Onsager's lower bound for Au⁸⁺

The gold ion Au⁸⁺ has 71 electrons and a fixed nucleus, with H = Σᵢ(−½∇ᵢ² − 79/rᵢ) + W (continuum, nonrelativistic, atomic units), where W sums 1/rᵢⱼ over 2485 pairs. Bound its lowest energy E by replacing W with a one-electron potential.

Bounds are rounded outwards (lower ones down, upper ones up). Gaps and percentages come from the printed numbers.

The Hartree–Fock determinant [Xe] 4f¹⁴ 5d³ ⁴F gives E ≤ −17848. Its repulsion, 6487, is a spherical Hartree energy of 6821 less X = 334 for exchange and self-interaction. Dropping W leaves hydrogenic shells with 2, 8, 18, 32 and 11 electrons, so E ≥ −79²(2/2 + 8/8 + 18/18 + 32/32 + 11/50) ≥ −26338.

Smear each electron into a unit cloud ∝ exp(−|x − xᵢ|²/s²). By Newton's theorem two clouds repel by at most 1/rᵢⱼ, and the 71 clouds minus any screening charge σ have positive Coulomb energy, a square that we drop. If σ is a sum of Gaussians with charges q and radii a,

W ≥ Σᵢu(rᵢ) − D,  u(r) = Σq erf(r/√(a² + s²))/r − 1/(√(2π)s),  D = ΣΣqq′/√(π(a² + a′²)).

The electrons are now independent, so E is at least the sum of the 71 lowest levels of −½∇² − 79/r + u, less D. One Gaussian, with q = 55.7, a = 0.22 and s = 0.062, makes u = 55.7 erf(r/√0.052244)/r − 1/(0.062√(2π)) and D = 55.7²/(0.22√(2π)) ≤ 5625.98. Sturm counts bound the levels from below, per electron: 1s² −2852.81, 2s² −522.85, 2p⁶ −519.73, 3s² −127.87, 3p⁶ −122.62, 3d¹⁰ −111.17, 4s² −44.68, 4p⁶ −41.46, 4d¹⁰ −34.72, 5s² −26.35, 5p⁶ −25.03, 4f¹⁴ −24.66, 5d³ −22.38, so E ≥ −13273.44 − 5625.98 ≥ −18900.

Mean radii run from 0.019 to 1.2, so let each electron take, at each r, the allowed s that makes u largest. Each row refits the parameters (the first four rows start from the later ones), and its gap is measured from −17848.

Gaussians in σ | total charge | allowed widths | E ≥ | gap | gap/X | seconds
1 | 55.7 | 0.062 | −18900 | 1052 | 3.15 | 0.6
5 | 70.91 | 0.049 | −18515 | 667 | 2.00 | 0.6
4 | 71 | 0.029, 0.1 | −18288 | 440 | 1.32 | 0.9
5 | 71.1 | 0.022, 0.052, 0.13 | −18230 | 382 | 1.14 | 0.7
1 | 54.3 | all | −18698 | 850 | 2.54 | 0.3
2 | 65.9 | all | −18224 | 376 | 1.13 | 0.5
3 | 68.3 | all | −18180 | 332 | 0.994 | 1
4 | 70.6 | all | −18172 | 324 | 0.970 | 2
5 | 70.9 | all | −18171 | 323 | 0.967 | 2

Of the first row's gap, more Gaussians alone remove 37%, free widths alone 19%, and both 69%.

With the single width 0.049, (q, a) = (0.81, 0.049), (5.4, 0.062), (16, 0.13), (31.3, 0.35), (17.4, 0.85) gives D ≤ 6389.95 and, per electron, the lower bounds 1s² −2788.89, 2s² −483.00, 2p⁶ −473.76, 3s² −119.95, 3p⁶ −112.83, 3d¹⁰ −96.69, 4s² −34.34, 4p⁶ −31.01, 4d¹⁰ −24.21, 5s² −15.08, 4f¹⁴ −14.83, 5p⁶ −13.95, 5d³ −12.02, so E ≥ −12124.50 − 6389.95 ≥ −18515.

The last row's (q, a) = (1.6, 0.018), (5.6, 0.051), (15.2, 0.13), (32.2, 0.35), (16.3, 0.84) gives D ≤ 6760.37 (the unrounded sum of self-energies near 56.7, 245, 709, 1182, 126 and cross terms near 187, 209, 166, 35.0, 688, 575, 122, 1479, 329, 651). At a few radii, with one term for each Gaussian and the smeared electron's self-energy last, adding the terms as rounded:

r | best s | u(r) | screened charge 79 − ru
0.01 | 0.013 | 76 + 119 + 131 + 104 + 22 − 31 = 421 | 74.8
0.03 | 0.018 | 48 + 106 + 128 + 103 + 22 − 22 = 385 | 67.5
0.1 | 0.039 | 16.0 + 54.5 + 106.8 + 100.5 + 21.8 − 10.2 = 289.4 | 50.1
0.3 | 0.091 | 5.3 + 18.7 + 50.3 + 81.5 + 20.9 − 4.4 = 172.3 | 27.3
1 | 0.32 | 1.60 + 5.60 + 15.20 + 32.11 + 14.41 − 1.25 = 67.67 | 11.3
3 | 1.2 | 0.53 + 1.87 + 5.06 + 10.73 + 5.41 − 0.33 = 23.27 | 9.2

Its lowest levels, beside those of the bare nucleus:

subshell | electrons | −79²/2n² | level ≥ | running sum
1s | 2 | −3121 | −2715.54 | −5431.08
2s | 2 | −780 | −461.79 | −6354.66
2p | 6 | −780 | −445.77 | −9029.28
3s | 2 | −347 | −113.47 | −9256.22
3p | 6 | −347 | −105.60 | −9889.82
3d | 10 | −347 | −90.55 | −10795.32
4s | 2 | −195 | −28.84 | −10853.00
4p | 6 | −195 | −25.36 | −11005.16
4d | 10 | −195 | −18.83 | −11193.46
4f | 14 | −195 | −9.95 | −11332.76
5s | 2 | −125 | −8.57 | −11349.90
5p | 6 | −125 | −7.34 | −11393.94
5d | 3 | −125 | −5.25 | −11409.69

So E ≥ −11409.69 − 6760.37 ≥ −18171, and the gap of 323 is 1.8% of the upper bound's size and 5.0% of the repulsion. Deleting each Gaussian in turn, without refitting, costs 58, 335, 1071, 1532 and 141.

Evaluating each step in the determinant splits the gap (uncertified):

source | first row | last row
smearing | 429 | 139
square: clouds about their spherical mean | 251 | 179
square: that mean minus σ | 294 | 1
the rest: orbital relaxation, mesh and rounding | 78 | 4

The hole energy, u minus the potential of σ, stands in for exchange. Per electron:

orbital | ⟨r⟩ | s there | exchange | hole energy | ratio
1s | 0.019 | 0.015 | −27.7 | −42.2 | 1.5
2s | 0.081 | 0.033 | −11.4 | −19.9 | 1.7
2p | 0.068 | 0.030 | −11.3 | −22.0 | 1.9
3s | 0.20 | 0.064 | −5.74 | −10.4 | 1.8
3p | 0.19 | 0.062 | −5.61 | −11.0 | 2.0
3d | 0.17 | 0.057 | −5.44 | −11.6 | 2.1
4s | 0.45 | 0.13 | −3.03 | −5.46 | 1.8
4p | 0.45 | 0.13 | −2.87 | −5.48 | 1.9
4d | 0.46 | 0.13 | −2.58 | −5.34 | 2.1
4f | 0.48 | 0.14 | −2.10 | −4.94 | 2.4
5s | 0.99 | 0.32 | −1.08 | −2.24 | 2.1
5p | 1.1 | 0.36 | −0.913 | −2.10 | 2.3
5d | 1.2 | 0.41 | −0.762 | −1.76 | 2.3

Summed over the determinant's electrons, hole energies overshoot exchange by 29, 81, 103, 88 and 12 in shells n = 1, 2, 3, 4 and 5. The gap is 66 times the 5d orbital's binding energy, 4.88, far too coarse for ionization energies.